Four electrons in a tilted box with two barriers, in one dimension

Four electrons (ħ = m = 1) move in the continuum between hard walls at x = ±8, in the potential v(x) = 0.5χ[−2.75, −2.25] + 0.5x + 2χ[2, 3], where χ is 1 on its interval and 0 elsewhere. They have the softened Coulomb repulsion w(r) = 1/√(r² + 1). E is the lowest singlet, and E′ the lowest triplet.

Bounds, including those on w, one-electron levels and Onsager's cost, are rounded outwards (lower ones down, upper ones up). Gaps and the percentage recovered come from the printed numbers.

The lowest one-electron levels are:
orbital | free wavenumber | energy to first order in v | certified at least
1 | (1/16)π | 0.019 + 0.218 | −2.831
2 | (1/8)π | 0.077 + 0.193 | −1.954
3 | (3/16)π | 0.173 + 0.010 | −1.203
4 | (1/4)π | 0.308 + 0.231 | −0.531
Dropping w gives E ≥ −2 × 2.831 − 2 × 1.954 = −9.570, and w ≥ w(16) ≥ 0.062 for each of six pairs raises that to −9.198.

Onsager: w is positive definite, so the four electrons with countercharges 0.8, 1.2, 0.9 and 0.9 at −7.25, −6.5, −5 and −3.75 have energy ≥ 0, self-terms included. In place of their repulsion, v gains 0.8w(|x + 7.25|) + 1.2w(|x + 6.5|) + 0.9w(|x + 5|) + 0.9w(|x + 3.75|), at a cost of ½(4 + 0.8² + 1.2² + 0.9² + 0.9²)w(0) + 0.96w(0.75) + 0.81w(1.25) + 1.08w(1.5) + 0.72w(2.25) + 1.08w(2.75) + 0.72w(3.5) ≤ 6.583. The new levels give E ≥ −2 × 0.317 + 2 × 0.310 − 6.583 = −6.597, recovering 86% of w's effect (about 3.47).

A preliminary trial state gives E ≤ −6.09. Bazley's inequality w ≥ P[P(w + c)⁻¹P]⁻¹P − c holds for any projection P and shift c > 0. If P keeps the orbital products with energy under the cutoff −6.09 + 6c, all others stay at or above −6.09, and a finite matrix gives the bound. Projected singly, the pairs in the orbitals (1,1,2,2), even or odd under exchange, would trade means for harmonic means:
pair | number | ⟨w⟩ | 1/⟨1/(w + 0.2)⟩ − 0.2
(1,1) even | 1 | 0.796 | 0.758
(1,2) odd | 3 | 0.603 − 0.091 ≈ 0.512 | 0.478
(1,2) even | 1 | 0.603 + 0.091 ≈ 0.694 | 0.622
(2,2) even | 1 | 0.663 | 0.585
First order is about −9.570 + 0.796 + 3 × 0.512 + 0.694 + 0.663 ≈ −5.881. The cutoff −4.89 keeps 47 singlets and gives −6.109. The best trial state's main configurations in the first eight orbitals have these uncertified weights.
orbitals | energy | in that matrix's lowest state | in the best trial state
(1,1,2,2) | −2 × 2.831 − 2 × 1.954 = −9.570 | 0.7518 | 0.7492
(1,1,2,3) | −2 × 2.831 − 1.954 − 1.203 = −8.819 | 0.1972 | 0.1993
(1,1,2,4) | −2 × 2.831 − 1.954 − 0.531 = −8.147 | 0.0306 | 0.0306
(1,2,2,3) | −2.831 − 2 × 1.954 − 1.203 = −7.942 | 0.0154 | 0.0152
(1,2,3,3) | −2.831 − 1.954 − 2 × 1.203 = −7.191 | 0.0011 | 0.0011
(1,2,2,4) | −2.831 − 2 × 1.954 − 0.531 = −7.270 | 0.0008 | 0.0008
(1,1,3,4) | −2 × 2.831 − 1.203 − 0.531 = −7.396 | 0.0005 | 0.0006
all others | – | 0.0026 | 0.0032

Rayleigh–Ritz gives upper bounds, and gaps are relative to w's effect, 3.47.
c | cutoff | states | lower | upper | gap | time
0.2 | −4.89 | 47 | −6.109 | −6.098 | 0.32% | 50 ms
0.5 | −3.09 | 125 | −6.1030 | −6.0994 | 0.10% | 70 ms
1 | −0.09 | 472 | −6.10069 | −6.09995 | 0.021% | 0.20 s
1.5 | 2.91 | 1316 | −6.10026 | −6.10004 | 0.0063% | 1.2 s
At the fixed cutoff −0.09, c = 0.05 gives −6.10175, c = 0.5 gives −6.10101, c = 1 gives −6.10069 and c = 1.1 gives only the omitted states' −0.09 − 6 × 1.1 = −6.69. Altogether −6.10026 ≤ E ≤ −6.10004.

The same method encloses the other states.
state | bound without w | main orbitals and weight | lower | upper | minus E
lowest triplet | −8.819 | (1,1,2,3), 69% | −5.70509 | −5.70428 | [0.39495, 0.39598]
lowest quintet | −6.519 | (1,2,3,4), 76% | −4.079894 | −4.079819 | [2.020146, 2.020441]
The ratio of the quintet's excitation energy to the triplet's lies in [5.101, 5.116].

Other repulsions give:
w | E | E′ − E
0.1/√(r² + 1) | [−9.20248, −9.20245] | [0.71434, 0.71444]
0.25/√(r² + 1) | [−8.66017, −8.66010] | [0.66022, 0.66056]
0.5/√(r² + 1) | [−7.77848, −7.77792] | [0.57162, 0.57275]
1.5/√(r² + 1) | [−4.5529, −4.5512] | [0.2160, 0.2195]